Contact forces on a line: energy bounds for AAAABBB with masses 1 : 2

Particles on a continuous line, at zero total momentum, have H = Σpᵢ²/2mᵢ − Σgᵢⱼ δ(xᵢ − xⱼ), with ħ = 1, masses m_A = 1 and m_B = 2, and couplings g_AA = 2, g_AB = 3 and g_BB = 0. Like particles are bosons. Bound the bottom E of the spectrum of AAAABBB, and test its stability.

Bounds given as decimals are rounded outwards (lower ones down, upper ones up), and decimal values of ε down. Percentages come from the printed numbers.

Pairs. If the kinetic energy is shared out as Σaᵢⱼpᵢⱼ², with pᵢⱼ conjugate to xᵢ − xⱼ, each attractive pair contributes at least −g²/4a. With μ the reduced mass, the naive a = 1/(12μ) drops the pairs' overall motion, and Hall and Post's a = (mᵢ + mⱼ)/(2μΣm) does not. Their optimized version also mixes spectators' momenta into each pᵢⱼ (particles are numbered alphabetically). Percentages are gaps to the best upper bound, relative to its size.
The attractive pairs AA and AB get a = (1/6, 1/8) and E ≥ 6 × (−6) + 12 × (−18) = −252 (162%), or a = (1/5, 9/40) and E ≥ 6 × (−5) + 12 × (−10) = −150 (56%). With p₁₂ = (p₁ − p₂)/2 and p₁₅ = (p₁ − p₅)/2 − (11/124)(p₂ + p₃ + p₄) − (1/31)(p₆ + p₇), the shares can be a = (0.20326, 0.28539), rounded down, and E ≥ −124.13 (29%).

Orderings. Cut space into the orderings of the particles, and split each contact's g into shares y and y′ for the two orderings that meet there. In one ordering, give the particles numbers u that step up by y from left to right. Completing the squares |∂ᵢΨ + 2mᵢuᵢΨ|², with Σmu shifted to 0, absorbs those shares and leaves the energy ε = −2[Σmu² − (Σmu)²/Σm], so E ≥ min ε. One choice is y = g/2. Another is Barta's, 2mᵢuᵢ = −∂ᵢ ln ψ for ψ = exp(−Σκᵢⱼ|xᵢ − xⱼ|) with κ = μg, and then ε is ψ's local energy. Mirror images are counted together.
Here κ = 1 (AA), 2 (AB) and 0 (BB).
ordering | ε for y = g/2 | 2mu from ψ | its ε
AAAABBB | −266/5 | −9, −7, −5, −3, 8, 8, 8 | −130
AAABABB | −554/5 | −9, −7, −5, 4, 1, 8, 8 | −114
AAABBAB | −82 | −9, −7, −5, 4, 4, 5, 8 | −114
AAABBBA | −194/5 | −9, −7, −5, 4, 4, 4, 9 | −130
AABAABB | −554/5 | −9, −7, 0, −1, 1, 8, 8 | −98
AABABAB | −162 | −9, −7, 0, −1, 4, 5, 8 | −98
AABABBA | −474/5 | −9, −7, 0, −1, 4, 4, 9 | −114
AABBAAB | −426/5 | −9, −7, 0, 0, 3, 5, 8 | −98
AABBABA | −426/5 | −9, −7, 0, 0, 3, 4, 9 | −114
AABBBAA | −34 | −9, −7, 0, 0, 0, 7, 9 | −130
ABAAABB | −554/5 | −9, −4, −3, −1, 1, 8, 8 | −82
ABAABAB | −162 | −9, −4, −3, −1, 4, 5, 8 | −82
ABAABBA | −474/5 | −9, −4, −3, −1, 4, 4, 9 | −98
ABABAAB | −162 | −9, −4, −3, 0, 3, 5, 8 | −82
ABABABA | −162 | −9, −4, −3, 0, 3, 4, 9 | −98
ABBAAAB | −474/5 | −9, −4, −4, 1, 3, 5, 8 | −82
BAAAABB | −554/5 | −8, −5, −3, −1, 1, 8, 8 | −66
BAAABAB | −162 | −8, −5, −3, −1, 4, 5, 8 | −66
BAABAAB | −162 | −8, −5, −3, 0, 3, 5, 8 | −66
Halving is limited by AABABAB, where u = (0, 1, 5/2, 4, 11/2, 7, 17/2) and E ≥ −2[567/2 − 45²/10] = −162 (69%). Barta's choice is limited by AAAABBB, and gives E ≥ −130 (35%).

Best shares. Maximizing min ε, with y + y′ ≥ g at each contact, is a convex problem, whose solution is rounded here. The last column compares its multipliers with the orderings' probabilities in the best one-term trial state, each rounded so that they add up to 1.
ordering | y | ε | probability
AAAABBB | 1, 1, 1, 2.76, 0, 0 | −97.11 | 0.041 / 0.032
AAABABB | 1, 1, 2.57, 0.24, 1.33, 0 | −96.80 | 0.049 / 0.041
AAABBAB | 1, 1, 2.73, 0, 1.67, 0.03 | −97.13 | 0.056 / 0.050
AAABBBA | 1, 1, 2.88, 0, 0, 2.97 | −96.94 | 0.067 / 0.057
AABAABB | 1, 2.46, 0.43, 1, 1.49, 0 | −97.11 | 0.051 / 0.048
AABABAB | 1, 2.57, 0.27, 1.24, 1.51, 0.11 | −97.13 | 0.060 / 0.058
AABABBA | 1, 2.68, 0.12, 1.45, 0, 2.89 | −96.94 | 0.075 / 0.067
AABBAAB | 1, 2.71, 0, 1.76, 1, 0.26 | −96.71 | 0.061 / 0.062
AABBABA | 1, 2.83, 0, 1.55, 0.05, 2.74 | −96.90 | 0.078 / 0.071
AABBBAA | 1, 2.95, 0, 0, 2.95, 1 | −97.22 | 0.039 / 0.033
ABAAABB | 2.39, 0.54, 1, 1, 1.62, 0 | −96.89 | 0.047 / 0.051
ABAABAB | 2.47, 0.43, 1, 1.41, 1.38, 0.2 | −96.95 | 0.056 / 0.063
ABAABBA | 2.56, 0.32, 1, 1.63, 0, 2.8 | −97.24 | 0.072 / 0.072
ABABAAB | 2.57, 0.29, 1.21, 1.59, 1, 0.34 | −97.26 | 0.059 / 0.066
ABABABA | 2.66, 0.17, 1.37, 1.37, 0.17, 2.66 | −97.05 | 0.038 / 0.038
ABBAAAB | 2.71, 0, 1.79, 1, 1, 0.44 | −97.09 | 0.054 / 0.063
BAAAABB | 0.61, 1, 1, 1, 1.75, 0 | −96.90 | 0.034 / 0.045
BAAABAB | 0.53, 1, 1, 1.58, 1.25, 0.29 | −97.07 | 0.041 / 0.054
BAABAAB | 0.43, 1, 1.42, 1.42, 1, 0.43 | −96.48 | 0.022 / 0.029
So E ≥ −97.26, and with six decimals in y, E ≥ −97.01 (1.0%, 0.1 s).

Upper bounds. The state exp(−Σ c × gap between neighbours) is continuous if each rate c depends only on the two groups that the gap separates, and an ordering then has weight Π1/c, as does its mirror image.
Barta's ψ has c = 9 (A|AAABBB), 8 (B|AAAABB), 16 (AA|AABBB), 13 (AB|AAABB), 16 (BB|AAAAB), 21 (AAA|ABBB), 16 (AAB|AABB), 17 (ABB|AAAB) and 24 (BBB|AAAA), and the weighted mean of its ε gives E ≤ −93.32. Rates (8.4, 9.7, 15, 14, 17, 20, 17, 18, 23) give −95.65, and a sum of six such terms gives −96.03 (10 s).

Result. The same method bounds the fragments, whose energies are the break-up thresholds. For the whole cluster, −97.01 ≤ E ≤ −96.03. The thresholds obey E(AAAABB) ≥ −63.47, E(AAABBB) ≥ −59.27, E(AAABB) + E(AB) ≥ −40.80 and E(AAAAB) + E(BB) ≥ −34.00, and the rest are no lower than the last, so AAAABBB is stable by at least 32.